Handy–Bessis bounds for the potential x⁴ − 3x³ − 0.25x on x > 0

A particle is held in x > 0 by a hard wall, where ψ = 0. It has H = ½p² + V, with V = x⁴ − 3x³ − 0.25x and ħ = m = 1. Bound the lowest level, E₀.

Bounds, including derived ones, are rounded outwards (lower ones down, upper ones up). Widths and widening factors come from the printed numbers.

The lowest state has no node, so μₜ = ∫xᵗψ dx are the moments of a positive measure. For a test function h, (H − E)h = R with
  R = −0.5h″ + (x⁴ − 3x³ − 0.25x − E)h.
At E = E₀, ∫Rψ dx = −σh(0), where σ = 0.5|ψ′| at x = 0. Taking h = xᵗ gives
  μₜ₊₄ − 3μₜ₊₃ − 0.25μₜ₊₁ − Eμₜ − 0.5t(t − 1)μₜ₋₂ + σδₜ₀ = 0
With μ₀ = 1, in terms of E, μ₁, μ₂, μ₃ and μ₄,
  σ = E + 0.25μ₁ + 3μ₃ − μ₄
  μ₅ = Eμ₁ + 0.25μ₂ + 3μ₄
  μ₆ = 1 + 3Eμ₁ + 0.75μ₂ + Eμ₂ + 0.25μ₃ + 9μ₄
  μ₇ = 3 + 3μ₁ + 9Eμ₁ + 2.25μ₂ + 3Eμ₂ + 0.75μ₃ + Eμ₃ + 27.25μ₄

Their Hankel matrix must be positive, also when weighted by x. For instance,
  μ₃μ₅ − μ₄² = Eμ₁μ₃ + 0.25μ₂μ₃ + 3μ₃μ₄ − μ₄² ≥ 0
  μ₄μ₆ − μ₅² = (16μ₄ − 16E²μ₁² − 8Eμ₁μ₂ − 48Eμ₁μ₄ − μ₂² − 12μ₂μ₄ + 16Eμ₂μ₄ + 4μ₃μ₄)/16 ≥ 0
Where that fails, some h has R > 0 and is not negative at a wall, which the integral above forbids at E₀. At E = −8,
  h = x⁴ − 9x³ + 29x² − 39.8x + 20.8
  h″ = 12x² − 54x + 58
  R = x⁸ − 12x⁷ + 56x⁶ − 127.05x⁵ + 150.45x⁴ − 141.65x³ + 235.95x² − 296.6x + 137.4
R is positive for x > 0, with minimum 0.074 at x ≈ 2.24. As h > 0 too, the local energy E + R/h exceeds E, and E₀ > −8 (Barta).
At E = −6.2,
  h = x⁸ − 90x⁶ + 560x⁵ − 1410x⁴ + 1600x³ − 600x² − 290x + 246
  h″ = 56x⁶ − 2700x⁴ + 11200x³ − 16920x² + 9600x − 1200
  R = x¹² − 3x¹¹ − 90x¹⁰ + 829.75x⁹ − 3083.8x⁸ + 5852.5x⁷ − 6126x⁶ + 5334.5x⁵ − 6676x⁴ + 3732x³ + 4812.5x² − 6659.5x + 2125.2
R is positive for x > 0, with minimum 0.90 at x ≈ 2.69. Here h(0) = 246, and h changes sign at x ≈ 1.25 and 3.03. Kept only where h < 0, so that hR < 0, the test function is a trial state of energy below E, so E₀ < −6.2.
The table has the best bounds found as more moments are used, each with an exactly checked h. Diagonalization guides the search for E. The interval's width is relative to the first excitation energy, E₁ − E₀ ≈ 3.95.

moments up to | matrix size | E₀ | width | seconds
x⁴ | 3 | ≥ −9.2 | — | 0.03
x⁶ | 4 | ≥ −9.2 | — | 0.03
x⁸ | 5 | ≥ −7.9 | — | 0.04
x¹⁰ | 6 | [−7.7, −3.6] | 1.0 | 0.07
x¹² | 7 | [−7.42, −6.4] | 0.26 | 0.06
x¹⁴ | 8 | [−7.05, −6.57] | 0.12 | 0.06
x¹⁶ | 9 | [−7.03, −6.874] | 0.039 | 0.09
x²⁰ | 11 | [−6.934, −6.9152] | 0.0048 | 0.1
x²⁴ | 13 | [−6.9212, −6.9193] | 4.8×10⁻⁴ | 0.2
x²⁸ | 15 | [−6.92000, −6.91985] | 3.8×10⁻⁵ | 0.2
x³² | 17 | [−6.919920, −6.919908] | 3.0×10⁻⁶ | 0.4
x⁴⁰ | 21 | [−6.91991464, −6.91991457] | 1.8×10⁻⁸ | 0.6

With moments up to x¹⁶: leaving out the matrix weighted by x widens the interval to [−7.08, −6.81], by a factor of 1.7. Any positive factor may multiply both the measure and the test function, which changes the recursion. With moments up to x¹⁶, and factors scaled to the diagonalized state's size:

factor | E₀ | width
exp(−0.3x) | [−7.04, −6.870] | 0.043
exp(−0.7x) | [−7.00, −6.82] | 0.046
exp(−2x) | [−7.04, −6.79] | 0.063
exp(−0.06x²) | [−7.02, −6.880] | 0.035
exp(−0.16x²) | [−6.969, −6.85] | 0.030
exp(−0.4x²) | [−6.952, −6.873] | 0.020

With the factor exp(−0.4x²),
  R = −0.5h″ + 0.8xh′ + (x⁴ − 3x³ − 0.32x² − 0.25x + 0.4 − E)h
  μₜ₊₄ − 3μₜ₊₃ − 0.32μₜ₊₂ − 0.25μₜ₊₁ + [0.4(2t + 1) − E]μₜ − 0.5t(t − 1)μₜ₋₂ + σδₜ₀ = 0
At E = −7.2,
  h = x⁸ − 70x⁶ + 390x⁵ − 930x⁴ + 1155x³ − 739x² + 196.8x + 2.5
  h′ = 8x⁷ − 420x⁵ + 1950x⁴ − 3720x³ + 3465x² − 1478x + 196.8
  h″ = 56x⁶ − 2100x⁴ + 7800x³ − 11160x² + 6930x − 1478
  R = x¹² − 3x¹¹ − 70.32x¹⁰ + 599.75x⁹ − 2063.6x⁸ + 3837.7x⁷ − 4899.9x⁶ + 6800.7x⁵ − 9634.17x⁴ + 7764.274x³ − 1268.8x² − 1812.505x + 758
R is positive for x > 0, with minimum 0.079 at x ≈ 1.54. Also h > 0, so E₀ > −7.2.

moments up to | E₀ with this factor | width | seconds
x⁴ | ≥ −10.4 | — | 0.02
x⁶ | ≥ −8.3 | — | 0.02
x⁸ | [−8.2, −2.2] | 1.5 | 0.04
x¹⁰ | [−7.7, −5.9] | 0.46 | 0.04
x¹² | [−7.10, −6.1] | 0.25 | 0.04
x¹⁴ | [−7.10, −6.84] | 0.066 | 0.05
x¹⁶ | [−6.952, −6.873] | 0.020 | 0.06
x²⁰ | [−6.925, −6.9174] | 0.0019 | 0.09
x²⁴ | [−6.92037, −6.91979] | 1.5×10⁻⁴ | 0.1
x²⁸ | [−6.919937, −6.919901] | 9.1×10⁻⁶ | 0.2
x³² | [−6.9199155, −6.9199132] | 5.8×10⁻⁷ | 0.3
x⁴⁰ | [−6.91991462, −6.91991460] | 5.1×10⁻⁹ | 0.6

Let E* be the lowest level for V = x⁴ − 3x³ − 0.125x. With test functions exp(−0.4x²) h,
  R = −0.5h″ + 0.8xh′ + (x⁴ − 3x³ − 0.32x² − 0.125x + 0.4 − E)h
  μₜ₊₄ − 3μₜ₊₃ − 0.32μₜ₊₂ − 0.125μₜ₊₁ + [0.4(2t + 1) − E]μₜ − 0.5t(t − 1)μₜ₋₂ + σδₜ₀ = 0
  σ = −0.4 + E + 0.125μ₁ + 0.32μ₂ + 3μ₃ − μ₄
  μ₅ = −1.2μ₁ + Eμ₁ + 0.125μ₂ + 0.32μ₃ + 3μ₄
  μ₆ = 1 − 3.6μ₁ + 3Eμ₁ − 1.625μ₂ + Eμ₂ + 1.085μ₃ + 9.32μ₄
At E = −7.7,
  h = x⁶ − 13x⁵ + 50x⁴ − 40x³ − 40x² + 50x + 5
  h′ = 6x⁵ − 65x⁴ + 200x³ − 120x² − 80x + 50
  h″ = 30x⁴ − 260x³ + 600x² − 240x − 80
  R = x¹⁰ − 16x⁹ + 88.68x⁸ − 185.965x⁷ + 78.525x⁶ + 19.25x⁵ + 422.8x⁴ − 316x³ − 695.85x² + 564.375x + 80.5
R is positive for x > 0, with minimum 0.25 at x ≈ 2.29. Also h > 0, so E* > −7.7.
At E = −5,
  h = x⁶ + 20x⁵ − 130x⁴ + 240x³ − 180x² + 40x + 14
  h′ = 6x⁵ + 100x⁴ − 520x³ + 720x² − 360x + 40
  h″ = 30x⁴ + 400x³ − 1560x² + 1440x − 360
  R = x¹⁰ + 17x⁹ − 190.32x⁸ + 623.475x⁷ − 850.7x⁶ + 707.45x⁵ − 1211.4x⁴ + 1639.7x³ − 489.48x² − 473.75x + 255.6
R is positive for x > 0, with minimum 7.3 at x ≈ 1.63. Here h(0) = 14, and h changes sign at x ≈ 1.22 and 2.94, so E* < −5.
Moments up to x⁴⁰ put E* in [−6.65110407, −6.65110406], and E* − E₀ in [0.26881053, 0.26881056].